Weighted clusters for the SU(4) Heisenberg model on the stacked triangular kagome lattice, J = (1, 1, 1, 1)

SU(4) spins, each with four colours, sit on the infinite stacked triangular kagome lattice (identical layers directly above each other). Its 3D cell has nine sites (A1 to A3, B1 to B6), and B5(0,−1,0) is B5 shifted by (0,−1,0) cells. Each cell's 27 bonds form four symmetry classes:
class 1, J₁ = 1: A1–B1, A1–B3, A1–B5(0,−1,0), A1–B6(0,−1,0), A2–B1, A2–B2, A2–B4, A2–B5, A3–B2, A3–B3, A3–B4(−1,0,0), A3–B6(−1,0,0) (in a layer, making sheets)
class 2, J₂ = 1: B1–B2, B1–B3, B2–B3, B4–B5, B4–B6, B5–B6 (in a layer, making triangles)
class 3, J₃ = 1: A1–A1(0,0,1), A2–A2(0,0,1), A3–A3(0,0,1) (between layers, making chains)
class 4, J₄ = 1: B1–B1(0,0,1), B2–B2(0,0,1), B3–B3(0,0,1), B4–B4(0,0,1), B5–B5(0,0,1), B6–B6(0,0,1) (between layers, making chains)
H = Σ J Pᵢⱼ counts each bond once. Pᵢⱼ swaps two sites' colours. Bound the ground-state energy per site, e.

Bounds are rounded outwards (lower ones down, upper ones up). Unless stated otherwise, gaps and percentages come from the printed numbers.

Let p₁, p₂, p₃, p₄ be the means of ⟨P⟩ over each class. Then e = (4/3)p₁ + (2/3)p₂ + (1/3)p₃ + (2/3)p₄. The contents of Young diagrams with at most four rows show 4p₁ + 2p₃ ≥ −3 on a six-arm star (A1, B1, B3, A1(0,0,1), A1(0,0,−1), B5(0,−1,0), B6(0,−1,0)) and 2p₁ + 2p₂ + 2p₄ ≥ −3 on a six-arm star (B1, A1, A2, B2, B3, B1(0,0,1), B1(0,0,−1)). Multiplying by 1/6 and 1/3 and summing gives e ≥ −1.5000.

Any state bounds e from above. These repeat a unit along the given cell vectors, perhaps with commuting or disjoint gates on top, so that interval arithmetic can evaluate them on the infinite lattice.
optimized unit | repeated by | e ≤
18 unentangled spins | (1,0,0) (0,1,1) (0,0,2) | 10⁻⁶
two 8-site, one 6-site and one 5-site cluster | (1,0,1) (1,−1,−1) (0,0,3) | −0.8006
three 8-site and one 3-site cluster joined by 13 2-site gates | (1,0,0) (0,1,0) (0,0,3) | −0.8302

For Anderson's cluster bound, spread one cell's total couplings, 12 for p₁, 6 for p₂, 3 for p₃ and 6 for p₄, over the matching terms in a cluster, to make an operator W. Averaged over its symmetry copies, ⟨W⟩ = 9e in the ground state, so e ≥ λ/9 for its lowest eigenvalue λ. The weights can be tuned, and other terms added with weights that cancel over equivalent places, since neither changes that average. These are three of 16 clusters tried with tuned weights, each the best trade-off of bound and simplicity in its size range, except II, picked as a weaker contrast:
I, a class-1 bond with six of its nine neighbours: A1, B1, B3, A2, A1(0,0,1), A1(0,0,−1), B1(0,0,1), B1(0,0,−1)
II, a square with four of its twelve neighbours: B1, B2, B2(0,0,1), B1(0,0,1), A1, A3, A1(0,0,1), A3(0,0,1)
III, a class-1 bond with eight of its nine neighbours: A1, B1, B3, B2, A2, B6(0,−1,0), A1(0,0,1), A1(0,0,−1), B1(0,0,1), B1(0,0,−1)

The table has certified lower bounds on e, with the number of free weights in brackets. The gap is from a row's best bound to the best trial state's energy, relative to 1.5802, that state's depth below the infinite-temperature energy 0.75.
cluster | sites | bonds by class | equal weights | tuned weights | added pair terms | added three-site terms | gap | seconds
I | 8 | 5+1+2+2 | −1.9554 | −1.9099 (3) | −1.9078 (6) | −1.9039 (14) | 68% | 0.6
II | 8 | 4+2+2+2 | −2.3200 | none free | none free | none free | 94% | <0.1
III | 10 | 7+3+2+2 | −1.8199 | −1.5310 (7) | −1.4780 (13) | not run | 41% | 6
On III, tuned weights close 29% of the gap from −1.8199 and added pair terms 5.4%.

Number the sites of III from 1 to 10. Each row's terms share its weight evenly.
for | terms | equal weight | mean in a ground state of that W | tuned weight
p₁ | 1–2 | 12/7 | 0.057 | 6.48
p₁ | 1–3 | 12/7 | −0.286 | 0.84
p₁ | 1–6 | 12/7 | −0.921 | 0.95
p₁ | 2–5 | 12/7 | −0.743 | 2.98
p₁ | 4–5 | 12/7 | −0.982 | 0
p₁ | 7–9, 8–10 | 24/7 | −0.831 | 0.75
p₂ | 2–3 | 2 | −0.571 | 2.97
p₂ | 2–4 | 2 | −0.728 | 2.99
p₂ | 3–4 | 2 | −0.901 | 0.04
p₃ | 1–7, 1–8 | 3 | −0.600 | 3
p₄ | 2–9, 2–10 | 6 | −0.400 | 6
Equal weights let p₁ be −0.982 on 4–5 but 0.057 on the equivalent 1–2. Tuning gives these two terms the weights 0 and 6.5, and both means become −0.554 in a mixture of the tuned W's lowest states. For the Young diagrams [3,3,2,2], [4,2,2,2], [5,3,1,1], [4,4,1,1], [5,2,2,1], W's lowest levels are −13.7796, −13.7761, −13.7347, −13.6570, −13.4904, and no other sector goes below the least of them. With these rounded weights, interval Cholesky factorization proves W ≥ −13.7796, so e ≥ −1.5311. The table's −1.5310 comes from a separate certificate, with the weights tuned to seven decimals.

That optimum still tells apart operators that the lattice makes equivalent. Added terms equalize the sets (a) and (b) in turn, each the best of up to four tried, using five of the six further free weights.
set | added terms | mean just before its turn | weight
(a) | P on 1–9, 1–10 | 0.188 | −0.1
(a) | P on 2–7, 2–8 | 0.326 | 1.12
(a) | P on 3–7, 3–8 | 0.094 | 0.04
(a) | P on 5–9, 5–10 | −0.084 | −0.17
(a) | P on 6–7, 6–8 | −0.651 | −0.89
(b) | P on 3–9, 3–10 | 0.476 | 0.11
(b) | P on 4–9, 4–10 | 0.195 | −0.11
The eleven earlier weights are now 5.24, 0.68, 2.13, 3.27, 0.09, 0.59, 2.86, 2.94, 0.2, 3, 6. With this rounding, W ≥ −13.3073, so e ≥ −1.4786, a gain of 0.0525. With unrounded weights, the two steps bring 97% and 3% of the gain. The table's −1.4780 comes from a separate certificate, with all 13 free weights tuned to seven decimals.

The best lower bound is the table's entry for III with added pair terms, whose certificate isn't printed. So −1.4780 ≤ e ≤ −0.8302, which is 0.8302 to 1.4780 below the unentangled state's 0.
uncertified mean | optimum of cluster III | best trial state | difference × coefficient in e
p₁ | −0.5473 | −0.2033 | 0.4587
p₂ | −0.5793 | −0.8756 | −0.1975
p₃ | −0.4799 | −0.1482 | 0.1106
p₄ | −0.3031 | 0.1108 | 0.2759
The last column adds up to 0.6477, which differs from cluster III's gap of 0.6478 owing to rounding.

Retuning cluster I, without added terms, at other values of J₄ gives these bounds, beside its uncertified means:
J₄ | e ≥ | p₁ | p₂ | p₃ | p₄
0.25 | −1.9407 | −0.95 | −1.00 | −0.11 | 0.18
0.5 | −1.9169 | −0.94 | −0.99 | −0.10 | 0.10
0.75 | −1.9063 | −0.93 | −0.98 | −0.10 | 0.03
1.25 | −1.9362 | −0.71 | −0.97 | −0.32 | −0.28
1.5 | −2.0056 | −0.50 | −0.98 | −0.54 | −0.50
2 | −2.2344 | −0.13 | −0.97 | −0.85 | −0.85